How much frustration a ferromagnet on the J₁–J₂ face-centred cubic lattice survives, J = (−1, J₂)

Spins 1/2 sit on the infinite J₁–J₂ face-centred cubic lattice. Its 3D cell has one site (A), and A(1,0,0) is A shifted by (1,0,0) cells. Each cell's nine bonds form two symmetry classes:
class 1, J₁ = −1: A–A(1,0,0), A–A(0,1,0), A–A(0,0,1), A–A(1,−1,0), A–A(1,0,1), A–A(0,1,1) (first neighbours, making a connected net)
class 2, J₂ > 0: A–A(1,1,1), A–A(1,−1,1), A–A(1,−1,−1) (second neighbours, making separate nets)
H = Σ J Sᵢ·Sⱼ counts each bond once, with ħ = 1. Bound J₂*, the largest J₂ at which the fully polarized state is a ground state.

Bounds are rounded outwards (lower ones down, upper ones up), and a tiny safety margin can shift even round values. Gaps and percentages come from the printed bounds.

Let p₁, p₂ average the singlet projector Π = 1/4 − S·S by class. A cell's energy exceeds the polarized state's by 6p₁ − 3J₂p₂. Three spins obey aΠ₁₂ + bΠ₂₃ ≥ Π₁₃/(1/a + 1/b) for a, b > 0, like conductances in series. The path A–A(1,0,1)–A(1,1,1) spans a class-2 bond. Sharing each ferromagnetic coupling among that path's symmetry copies gives 1 to each of its two class-1 bonds. So J₂* ≥ 1/(2 × 1) = 1/2.

To test magnons of long wavelength, tilt the spins by small angles proportional to u = 0 on A, growing by 1, 0 and 0 per cell along the axes. A bond's Π is then proportional to (Δu)², and by class Σ(Δu)² is 3 × 1² = 3 and 3 × 1² = 3. So J₂* ≤ 3/3 = 1.

Each of these optimized states lies below the polarized one for J₂ over its entry, by interval arithmetic.
state | J₂* ≤
two unentangled spins, repeated by (1,0,0) (0,1,2) (0,1,0), with p₂ = 0.50 | 1.001
one 14-site cluster, repeated by (2,−1,1) (1,−1,−2) (0,3,1), with p₂ = 0.53 | 0.949
one 14-site cluster joined by three 4-site and one 2-site gate, repeated by (2,−1,1) (1,−1,−2) (0,3,1), with p₂ = 0.54 | 0.925
A search for compact bound states of two, three or four magnons found none that beats one magnon.

Spread the coefficients of 6p₁ − 3J₂p₂ over a cluster to make an operator W, perhaps with added terms whose weights cancel over equivalent places. If W ≥ 0, then summing its symmetry copies shows that no state lies below the polarized one, so J₂* ≥ J₂. Here are six of 50 clusters tried with tuned weights, each the best trade-off of bound and simplicity in its size range, except V, picked as a weaker contrast:
I, a triangle: A, A(1,0,0), A(0,−1,−1)
II, a class-1 bond with six of its 26 neighbours: A, A(1,0,0), A(−1,0,0), A(2,0,0), A(0,1,1), A(0,−1,−1), A(1,1,1), A(1,−1,−1)
III, a 6-site simplex with five of its 38 neighbours: A, A(1,0,0), A(0,0,−1), A(1,−1,0), A(0,−1,−1), A(1,−1,−1), A(−1,−2,−2), A(−1,−1,−1), A(0,−2,−1), A(−1,−1,−2), A(0,−2,−2)
IV, a class-2 square with nine of its 49 neighbours: A, A(1,1,1), A(2,0,0), A(1,−1,−1), A(1,0,0), A(0,1,1), A(0,−1,−1), A(2,1,1), A(2,−1,−1), A(−1,0,0), A(3,0,0), A(1,2,2), A(1,−2,−2)
V, A with twelve of its 18 neighbours: A, A(1,0,0), A(−1,0,0), A(0,1,0), A(0,−1,0), A(0,0,1), A(0,0,−1), A(1,−1,0), A(−1,1,0), A(1,0,1), A(−1,0,−1), A(0,1,1), A(0,−1,−1)
VI, a triangle with twelve of its 34 neighbours: A, A(1,0,0), A(0,−1,−1), A(1,−1,−1), A(−1,1,1), A(0,0,−1), A(1,−1,0), A(−1,0,0), A(0,1,1), A(0,1,0), A(0,−1,0), A(1,0,1), A(−1,0,−1), A(1,1,1), A(−1,−1,−1)
The table has the best J₂ at which a search by Newton's method certified each, to 0.001, with the number of free weights in brackets.
cluster | sites | equal weights | tuned weights | added pair terms | added four-site terms | gap relative to 0.925 | seconds
I | 3 | 0.499 | none free | none free | not run | 46% | <0.1
II | 8 | 0.520 | 0.640 (4) | 0.649 (6) | 0.666 (25) | 28% | 1
III | 11 | 0.365 | 0.648 (4) | none free | 0.660 (12) | 29% | 3
IV | 13 | 0.609 | 0.700 (4) | 0.708 (8) | not run | 23% | 7
V | 13 | 0.620 | 0.638 (1) | none free | not run | 31% | 2
VI | 15 | 0.557 | 0.704 (21) | 0.715 (36) | not run | 23% | 56

At J₂ = 0.69, number the sites of IV from 1 to 13 and share out these weights evenly:
Π, class 1, total 6: 3 over 1–5, 2–5, 3–5, 4–5; 2.5 over 1–6, 1–7, 2–6, 2–8, 3–8, 3–9, 4–7, 4–9; 0.5 over 1–10, 2–12, 3–11, 4–13
Π, class 2, total −2.07: −0.9 over 1–2, 1–4, 2–3, 3–4; −0.87 over 5–6, 5–7, 5–8, 5–9; −0.3 over 6–10, 6–12, 7–10, 7–13, 8–11, 8–12, 9–11, 9–13
Interval Cholesky factorization proves W ≥ 0.010 outside the polarized multiplet, where it vanishes, so J₂* ≥ 0.69. The table's 0.700 comes from a separate certificate at that J₂, with the weights tuned to seven decimals.

The best lower bound is the table's entry for VI with added pair terms, whose certificate isn't printed. So 0.715 ≤ J₂* ≤ 0.925. Cluster VI closes 51% of the distance from 0.5 to 0.925. The softest single magnon found would put the threshold at 1.000, which the state of one 14-site cluster joined by three 4-site and one 2-site gate proves too high by at least 0.075.